Random springs in a harmonic chain with third neighbours: the zero-point energy

Atoms of mass 1 on the infinite chain with third neighbours (short bonds join i to i + 1, and long bonds i to i + 3) have one displacement x each. A site has 2 short bonds and 2 long bonds. A bond costs ½K(x_i − x_j)², with K = 2 (short) and 1 (long), and each site has a tether x². Independently, with probability 1/4, each long bond has its stiffness multiplied by 4.
Bound the quantum ground-state energy per atom, e, with ħ = 1.

Bounds and ranges, including those in percent, are rounded outwards (lower ends down, upper ends up). Gaps and other percentages come from the printed bounds.

Let ξ = 1 or 4 be the factor on a long bond's stiffness, so that ξ_k = ⟨ξᵏ⟩ = 7/4, 19/4, 67/4, 259/4. With D the force-constant matrix in mass-weighted coordinates, e = ½ tr √D per atom. This is 1.381767 to 1.381768 if every ξ = 1, and 1.813064 to 1.813065 if every ξ = 4. It is jointly concave in the ξ's and, as a trace norm, jointly convex in their square roots. By Jensen's inequality, the uniform crystal with ξ = 7/4 gives e ≤ 1.5051, and that with ξ = 25/16 = ⟨√ξ⟩² gives e ≥ 1.4755. Raising one ξ lowers D^(−1/2), and with it the slope of e in any other, so e is also concave in the probability. Two pure domains thus give e ≥ 3/4 × 1.381767 + 1/4 × 1.813064 ≥ 1.4895.

At most μ₀ = 1 mode per atom can have ω > 0. The moments μ_k = tr Dᵏ per atom are sums over closed walks on the springs. Staying on one has the weight K(1/m_i + 1/m_j), and stepping to another at the same atom ±K/m (a tether is a spring with one end fixed). Using one long bond j times brings a factor ξ_j:
μ₁ = 6 + 2ξ₁ = 19/2
μ₂ = 44 + 24ξ₁ + 4ξ₂ + 2ξ₁² = 889/8
μ₃ = 360 + 264ξ₁ + 72ξ₂ + 36ξ₁² + 8ξ₃ + 12ξ₁ξ₂ = 1508
μ₄ = 3120 + 2944ξ₁ + 992ξ₂ + 592ξ₁² + 192ξ₃ + 288ξ₁ξ₂ + 16ξ₄ + 32ξ₁ξ₃ + 18ξ₂² + 4ξ₁²ξ₂ = 365525/16

Now 2e sums ω over the modes, and μ_k sums ω²ᵏ. By Hölder's inequality, e ≤ ½√(μ₀μ₁) ≤ 1.5412 and e ≥ ½√(μ₁³/μ₂) ≥ 1.3888. Polynomials that are nonnegative for ω ≥ 0 and have no odd power beyond ω, summed over the modes, do better:
(ω − 3)²(ω − 4)²(ω² + 14ω + 61) = ω⁶ − 62ω⁴ + 2245ω² − 8232ω + 8784 ≥ 0, so 16464e ≤ 8784μ₀ + 2245μ₁ − 62μ₂ + μ₃, or e ≤ 1.5021.
ω(ω − 3)²(ω − 4)²(61ω³ + 854ω² + 4309ω + 8232) = 61ω⁸ − 3194ω⁶ + 64621ω⁴ − 762480ω² + 1185408ω ≥ 0, so 2370816e ≥ 762480μ₁ − 64621μ₂ + 3194μ₃ − 61μ₄, or e ≥ 1.4701.

Such polynomials with n double roots need the moments up to μ_2n, and the best roots are Gauss nodes. The moments are exact, from an expansion in the fluctuations of ξ with the listed number of terms.
n | μ_2n/μ_(2n−1) | terms | e ≥ | e ≤ | gap/upper bound | seconds from n − 1 to n
2 | 15.1 | 46 | 1.4723 | 1.4994 | 1.8% | 0.003
3 | 17.3 | 190 | 1.4864 | 1.4945 | 0.54% | 0.003
4 | 18.6 | 726 | 1.49176 | 1.49365 | 0.13% | 0.006
5 | 19.3 | 2619 | 1.49302 | 1.49353 | 0.034% | 0.01
6 | 19.8 | 9066 | 1.493347 | 1.493495 | 0.0099% | 0.06
8 | 20.5 | 99544 | 1.493476 | 1.493487 | 0.00074% | 1
9 | 20.7 | 320454 | 1.493483 | 1.493487 | 0.00027% | 3
In all, 1.493483 ≤ e ≤ 1.493487.

The random mixture lies 0.261% to 0.262% above two pure domains. At other probabilities, with n = 10:
probability | μ₁ | μ₂ | e ≥ | e ≤ | excess over domains
0.1 | 8.6 | 88.58 | 1.426758 | 1.426760 | 0.130% to 0.131%
0.5 | 11 | 150.5 | 1.602643 | 1.602645 | 0.327% to 0.328%
0.75 | 12.5 | 192.125 | 1.709187 | 1.709190 | 0.231% to 0.232%
0.9 | 13.4 | 218.18 | 1.771837 | 1.771839 | 0.107% to 0.108%